A particle in a polyiamond of 32 triangles

▲A ▼B ▲C ▼D ▲E ▼F ·· ··
▼G ▲H ▼I ▲J ▼K ▲L ▼M ··
▲N ▼O ▲P ▼Q ▲R ▼S ▲T ▼U
▼V ▲W ▼X ▲Y ▼Z ▲a ▼b ▲c
·· ▼d ·· ▼e ·· ▼f ·· ··

These equilateral triangles of side 1 are joined along their common edges. Bound the lowest eigenvalue λ₁ of the continuum −∇² with hard walls. How much must be known about the higher levels?

Bounds are rounded outwards (lower ones down, upper ones up), and the tabulated levels μ are rounded down and Ritz values up. Gaps come from the printed bounds.

The area is 8√3, so Faber–Krahn gives λ₁ ≥ 1.311. Along the three lattice directions, chord lengths ℓ are at most (5, 5, 4) in J and Q; (5, 4, 4) in I, K, P, R, X and Z; (4, 4, 4) in H, L, O, S and Y. Each chord costs at least π²/ℓ², |∇ψ|² is 2/3 of the three squared derivatives' sum, and no triangle, listed or not, has a smaller Σ1/ℓ² than the first, so λ₁ ≥ (2π²/3)(1/25 + 1/25 + 1/16) ≥ 0.9376.

Crouzeix–Raviart functions are linear on each triangle and match only at edge midpoints. Their lowest level μ obeys μu = 16u − 4s, where s sums u over the other edges of an edge's two triangles. By Collatz–Wielandt, the largest s/u for any positive u on the 38 inner edges bounds μ from below:

edge | u | s | s/u ≤
AB | 10 | 12 + 24 = 36 | 3.600
AG | 12 | 10 + 34 = 44 | 3.667
BC | 24 | 10 + 28 + 50 = 88 | 3.667
CD | 28 | 24 + 50 + 27 = 101 | 3.608
CI | 50 | 24 + 28 + 58 + 74 = 184 | 3.680
DE | 27 | 28 + 21 + 50 = 99 | 3.667
EF | 21 | 27 + 50 = 77 | 3.667
EK | 50 | 27 + 21 + 75 + 61 = 184 | 3.680
GH | 34 | 12 + 58 + 54 = 124 | 3.648
HI | 58 | 50 + 34 + 54 + 74 = 212 | 3.656
HO | 54 | 34 + 58 + 38 + 68 = 198 | 3.667
IJ | 74 | 50 + 58 + 75 + 89 = 272 | 3.676
JK | 75 | 50 + 74 + 89 + 61 = 274 | 3.654
JQ | 89 | 74 + 75 + 87 + 91 = 327 | 3.675
KL | 61 | 50 + 75 + 34 + 63 = 222 | 3.640
LM | 34 | 61 + 63 = 124 | 3.648
LS | 63 | 61 + 34 + 79 + 57 = 231 | 3.667
NO | 38 | 54 + 17 + 68 = 139 | 3.658
NV | 17 | 38 + 23 = 61 | 3.589
OP | 68 | 54 + 38 + 87 + 71 = 250 | 3.677
PQ | 87 | 89 + 68 + 71 + 91 = 319 | 3.667
PX | 71 | 68 + 87 + 47 + 58 = 260 | 3.662
QR | 91 | 89 + 87 + 79 + 79 = 334 | 3.671
RS | 79 | 63 + 91 + 79 + 57 = 290 | 3.671
RZ | 79 | 91 + 79 + 62 + 57 = 289 | 3.659
ST | 57 | 63 + 79 + 27 + 40 = 209 | 3.667
TU | 27 | 57 + 40 = 97 | 3.593
Tb | 40 | 57 + 27 + 40 + 22 = 146 | 3.650
VW | 23 | 17 + 47 + 20 = 84 | 3.653
WX | 47 | 71 + 23 + 20 + 58 = 172 | 3.660
Wd | 20 | 23 + 47 = 70 | 3.500
XY | 58 | 71 + 47 + 62 + 33 = 213 | 3.673
YZ | 62 | 79 + 58 + 33 + 57 = 227 | 3.662
Ye | 33 | 58 + 62 = 120 | 3.637
Za | 57 | 79 + 62 + 40 + 27 = 208 | 3.650
ab | 40 | 40 + 57 + 27 + 22 = 146 | 3.650
af | 27 | 57 + 40 = 97 | 3.593
bc | 22 | 40 + 40 = 80 | 3.637

So μ ≥ 16 − 4×92/25 = 32/25, from CI and EK. Liu's bound 1/λ₁ ≤ 1/μ + (0.1893h)² allows for what such functions miss on triangles of side h. With h = 1 it gives λ₁ ≥ 1.223. From above, take a continuous piecewise linear ψ with these values on the lattice with h = 1/2, where dots lie on the wall:

     ·   ·   ·   ·   ·   ·   ·
   ·   3   6   7   6   3   ·
 ·   4   9  12  13   9   ·   ·   ·
   ·   7  14  17  16  10   4   ·
     ·  12  18  20  17  10   ·   ·   ·
   ·   8  15  19  19  15   8   2   ·
 ·   4  10  15  16  15  10   5   ·
   ·   5   8  10  10   8   5   2   ·
     ·   2   ·   4   ·   2   ·   ·   ·
       ·   ·   ·   ·   ·   ·
         ·       ·       ·

With Σψ² = 5450 and Σψψ′ = 14574 over neighbouring pairs, λ₁ ≤ 32(16350 − 14574)/(16350 + 14574) ≤ 1.838. On finer meshes, the same two methods give:

h | edges | μ | lower | upper | gap/upper | time
1/2 | 172 | 1.541 | 1.520 | 1.828 | 17% | 20 ms
1/4 | 728 | 1.615 | 1.609 | 1.725 | 6.7% | 40 ms
1/8 | 2992 | 1.645 | 1.643 | 1.690 | 2.8% | 90 ms
1/16 | 12128 | 1.6576 | 1.657 | 1.676 | 1.1% | 1.1 s (also bounding λ₂ to λ₅)

The finest mesh also proves λ₂ ≥ ρ = 3.7. For a normalized trial state u of energy Λ < ρ and a field σ with div σ = −Λu, let η² = ∫|σ − ∇u|². Lehmann–Goerisch gives 1/λ₁ ≤ 1/Λ + ρη²/(Λ²(ρ − Λ)).

degree | triangles | η² | lower | upper Λ | gap/upper | time
2 | 128 | 0.0345 | 1.629 | 1.691 | 3.7% | 20 ms
4 | 128 | 0.0089 | 1.655 | 1.672 | 1.0% | 30 ms
2 | 268, graded | 0.0046 | 1.6620 | 1.6704 | 0.50% | 30 ms
4 | 408, graded | 4.16×10⁻⁵ | 1.666319 | 1.666395 | 0.0046% | 90 ms

Keep degree 4 without grading, whose lowest Ritz values are 1.672, 3.732, 4.360 and 6.361. With n states, ρ must bound level n + 1 and exceed the n-th of these.

n | source of ρ | ρ | λ₁ ≥ | gap/1.672
1 | two equal discs (Krahn–Szegő) | 2.62 | 1.647 | 1.5%
1 | h = 1/2 | 3.37 | 1.654 | 1.1%
1 | h = 1/4 | 3.60 | 1.655 | 1.0%
1 | h = 1/16 | 3.70 | 1.655 | 1.0%
2 | h = 1/16 | 4.32 | 1.657 | 0.90%
4 | h = 1/16 | 7.74 | 1.660 | 0.72%